Building the Kantorovich potential of four electrons on 7 sites of a square lattice

A finite lattice model has four electrons, at most one per site. The sites are A (2,0), B (0,1), C (1,1), D (2,1), E (0,2), F (1,2), G (2,2):

      A
  B C D
  E F G

The softened Coulomb pair energy 200/√(r² + 1) is rounded to w = 141, 115, 89, 82, 67 at squared distances r² = 1, 2, 4, 5, 8. The mean occupations are ρ = A 0.5, B 0.9, C 0.5, D 0.9, E 0.3, F 0.4, G 0.5. A plan is a mixture of configurations (lists of occupied sites) with these means, and V is the least mean repulsion of any plan. No quantum state with these occupations has less.

The pair energies are
   B   C   D   E   F   G
A 82 115 141  67  82  89
B    141  89 141 115  82
C        141 115 141 115
D             82 115 141
E                141  89
F                    141

Given any potential u on the sites, call a configuration's repulsion minus its sum of u its net energy. If c is the lowest of the 35 net energies, averaging gives V ≥ c + Σ u_i ρ_i. Start from the Hartree potential Σ_{j≠i} w_ij ρ_j, rounded: u = A 356, B 321, C 460, D 362, E 393, F 431, G 386. The lowest is ACEG, with c = 590 − 356 − 460 − 393 − 386 = −1005, so V ≥ −1005 + 1506 = 501.

If every lowest configuration has at most k electrons in a set S, but ρ(S) > k, raising u on S by δ gains δ(ρ(S) − k), until a fuller configuration ties. Each step scans many sets for an S with a large gain. It lists the configurations that are lowest, then one that ties with them soonest and its present net energy.
1. S = B has ρ = 0.9 but gets none from ACEG. ABEG has 1 there, at 550 − 356 − 321 − 393 − 386 = −906, so δ = 99. Now u = (356, 420, 460, 362, 393, 431, 386), c = −1005, V ≥ 590.1.
2. S = D has ρ = 0.9 but gets none from ABEG, ACEG. ABDF has 1 there, at 624 − 356 − 420 − 362 − 431 = −945, so δ = 60. Now u = (356, 420, 460, 422, 393, 431, 386), c = −1005, V ≥ 644.1.
3. S = CD has ρ = 1.4 but gets at most 1 from ABDF, ABEG, ACEG. BCDF has 2 there, at 742 − 420 − 460 − 422 − 431 = −991, so δ = 14. Now u = (356, 420, 474, 436, 393, 431, 386), c = −1019, V ≥ 649.7.
4. S = DG has ρ = 1.4 but gets 1 from ABDF, ACEG, BCDF. BDEG has 2 there, at 624 − 420 − 436 − 393 − 386 = −1011, so δ = 8. Now u = (356, 420, 474, 444, 393, 431, 394), c = −1027, V ≥ 652.9.
5. S = ABCDG has ρ = 3.3 but gets 3 from ABDF, ACEG, BCDF, BDEG. BCDG has 4 there, at 709 − 420 − 474 − 444 − 394 = −1023, so δ = 4. Now u = (360, 424, 478, 448, 393, 431, 398), c = −1039, V ≥ 654.1.
6. S = ABCDE has ρ = 3.1 but gets 3 from ABDF, ACEG, BCDF, BCDG, BDEG. BCDE has 4 there, at 709 − 424 − 478 − 448 − 393 = −1034, so δ = 5. Now u = (365, 429, 483, 453, 398, 431, 398), c = −1054, V ≥ 654.6.

The lowest configurations can now be mixed into ρ, and such a plan attains the bound:
probability | configuration | repulsion | sum of u
0.4 | ABDF | 82 + 141 + 82 + 89 + 115 + 115 = 624 | 1678
0.3 | BCDG | 141 + 89 + 82 + 141 + 115 + 141 = 709 | 1763
0.1 | ACEG | 115 + 67 + 89 + 115 + 115 + 89 = 590 | 1644
0.1 | BCDE | 141 + 89 + 141 + 141 + 115 + 82 = 709 | 1763
0.1 | BDEG | 89 + 141 + 82 + 82 + 141 + 89 = 624 | 1678
Hence V = 0.4·624 + 0.3·709 + 0.1·590 + 0.1·709 + 0.1·624 = 654.6, which is 98.22 below the mean field, Σ_{i<j} w_ij ρ_i ρ_j = 752.82. Relative to that 98.22, the gap was 156% initially, 66% after step 1, 5.0% after step 3 and 0.51% after step 5.